A particle in a floor plan of 14 rectangles

· · · · A ·
· · B C D E
F G H · I ·
J K L · M ·
N · · · · ·

The columns are 3, 1, 4, 1, 1 and 3 wide, and the rows, from the top, 2, 2, 2, 4 and 3 high. Bound the lowest eigenvalue λ of the continuum −∇² in the lettered region, with ψ = 0 on its walls. Then bound the probabilities of some well-occupied rectangles.

Bounds, including those on probabilities, are rounded outwards (lower ones down, upper ones up). Gaps and the probabilities' ranges come from the printed bounds.

Enlarging the region lowers λ, so the enclosing 13×13 box gives λ ≥ π²(1/169 + 1/169) ≥ 0.1168. Rounding it into a disc of the same area 83 also lowers it (Faber–Krahn), so λ ≥ 2.4048²π/83 ≥ 0.2188. Along a wall-to-wall chord of length ℓ, the kinetic energy is at least π²/ℓ² per unit probability. Summed over the axis-parallel chords through a point, 1/ℓ² is 1/100 + 1/81 = 181/8100 in D; 1/81 + 1/64 = 145/5184 in B, F and J; 1/64 + 1/64 = 1/32 in H and L; 1/64 + 1/36 = 25/576 in G and K; 1/81 + 1/9 = 10/81 in N; 1/81 + 1/4 = 85/324 in C and E; and no less in A, I and M. So λ ≥ 181π²/8100 ≥ 0.2205.

The inscribed 8×6 rectangle FGHJKL gives λ ≤ 25π²/576 ≤ 0.4284. A better trial state mixes the normalized ground states of three rectangles, each extended by zero: u₁ on FGHJKL (8×6, level 0.4284), u₂ on BHL (4×8, level 0.7711) and u₃ on FJN (3×9, level 1.219). Where they overlap, (∫uᵢuⱼ, ∫∇uᵢ·∇uⱼ) is (0.534, 0.165) for u₁u₂; (0.339, 0.0938) for u₁u₃. These are rounded to the safe side, and ψ = 10u₁ + 2u₂ + u₃ has ∫ψ² ≥ 133.14 and ∫|∇ψ|² ≤ 55.6194, so λ ≤ 0.4178.

Hersch's method gives each shared edge its own number p, and adds p∫ψ² over that edge to the energy on one side and −p∫ψ² on the other, which changes nothing in total. Each rectangle then separates into intervals with these Robin coefficients at their ends (∞ at walls), and λ is at least the lowest rectangle's level. The table gives each interval's two coefficients and its ground state, with rounded constants and coordinates measured within the rectangle, and adds up the exact levels, each rounded down.

rectangle | x ends: ground state | y ends: ground state | level ≥
A | (∞, ∞): sin(πx) | (−3.08, ∞): sinh(3.08(2−y)) | 9.869 − 9.487 = 0.382
B | (∞, 1.42): sin(0.675x) | (−0.56, ∞): sinh(0.304(2−y)) | 0.454 − 0.093 = 0.361
C | (−1.42, 1.08): cosh(1.44(1−x) + 0.97) | (∞, ∞): sin(πy/2) | −2.083 + 2.467 = 0.384
D | (−1.08, 1.45): sinh(1.04(1−x) + 0.90) | (3.08, 3.08): sin(1.20y + 0.37) | −1.073 + 1.438 = 0.365
E | (−1.45, ∞): sinh(1.45(3−x)) | (∞, ∞): sin(πy/2) | −2.102 + 2.467 = 0.365
F | (∞, −0.29): sin(0.205x) | (−0.26, ∞): sin(0.572(2−y)) | 0.042 + 0.327 = 0.369
G | (0.29, −0.24): sinh(0.139x + 0.52) | (−0.21, ∞): sin(0.623(2−y)) | −0.020 + 0.387 = 0.367
H | (0.24, ∞): sin(0.504(4−x)) | (−0.13, 0.56): sin(0.331(2−y) + 0.53) | 0.253 + 0.109 = 0.362
I | (∞, ∞): sin(πx) | (3.08, −3.08): exp(3.08y) | 9.869 − 9.487 = 0.382
J | (∞, −0.12): sin(0.434x) | (0.86, 0.26): sin(0.418y + 0.45) | 0.188 + 0.175 = 0.363
K | (0.12, 0.01): cos(0.355x − 0.33) | (∞, 0.21): sin(0.493y) | 0.125 + 0.243 = 0.368
L | (−0.01, ∞): sin(0.386(4−x)) | (∞, 0.13): sin(0.461y) | 0.149 + 0.212 = 0.361
M | (∞, ∞): sin(πx) | (∞, −3.08): sinh(3.08y) | 9.869 − 9.487 = 0.382
N | (∞, ∞): sin(πx/3) | (∞, −0.86): sinh(0.850y) | 1.096 − 0.722 = 0.374

Hence λ ≥ 0.361, set by B and L. Subdividing tightens this. Each row below uses the optimal p on its grid for the lower bound, and Rayleigh–Ritz with piecewise biquadratic functions for the upper one. Graded parts grow as 1:3:5:… from both ends.

parts per side | numbers p | functions | lower | upper | gap/upper | time
1 | 15 | 31 | 0.364 | 0.393 | 7.4% | 8 ms
2 equal | 86 | 173 | 0.373 | 0.388 | 3.9% | 20 ms
4 equal | 396 | 793 | 0.3796 | 0.3859 | 1.6% | 40 ms
8 equal | 1688 | 3377 | 0.3826 | 0.3854 | 0.73% | 0.1 s
8 graded | 1688 | 3377 | 0.3837 | 0.3851 | 0.36% | 0.2 s
16 graded | 6960 | 13921 | 0.38465 | 0.38504 | 0.10% | 0.7 s

The certificate's 0.361 closes 85% of the gap between the chords' 0.2205 and the upper bound 0.38504.

Add a potential ±v where the ground state has probability P. As a trial state it gives λ(±v) ≤ λ ± vP, so with λ ≤ 0.38504, Hersch's lower bounds on λ(+v) and λ(−v) confine P.

place | v | λ(+v) ≥ | λ(−v) ≥ | proved range of P | best trial state
L | 0.05 | 0.40213 | 0.36530 | 34.1% to 39.5% | 36.9%
J | 0.05 | 0.39354 | 0.37414 | 17.0% to 21.8% | 19.4%
K | 0.1 | 0.40041 | 0.36717 | 15.3% to 17.9% | 16.6%
H | 0.05 | 0.39218 | 0.37584 | 14.2% to 18.4% | 16.3%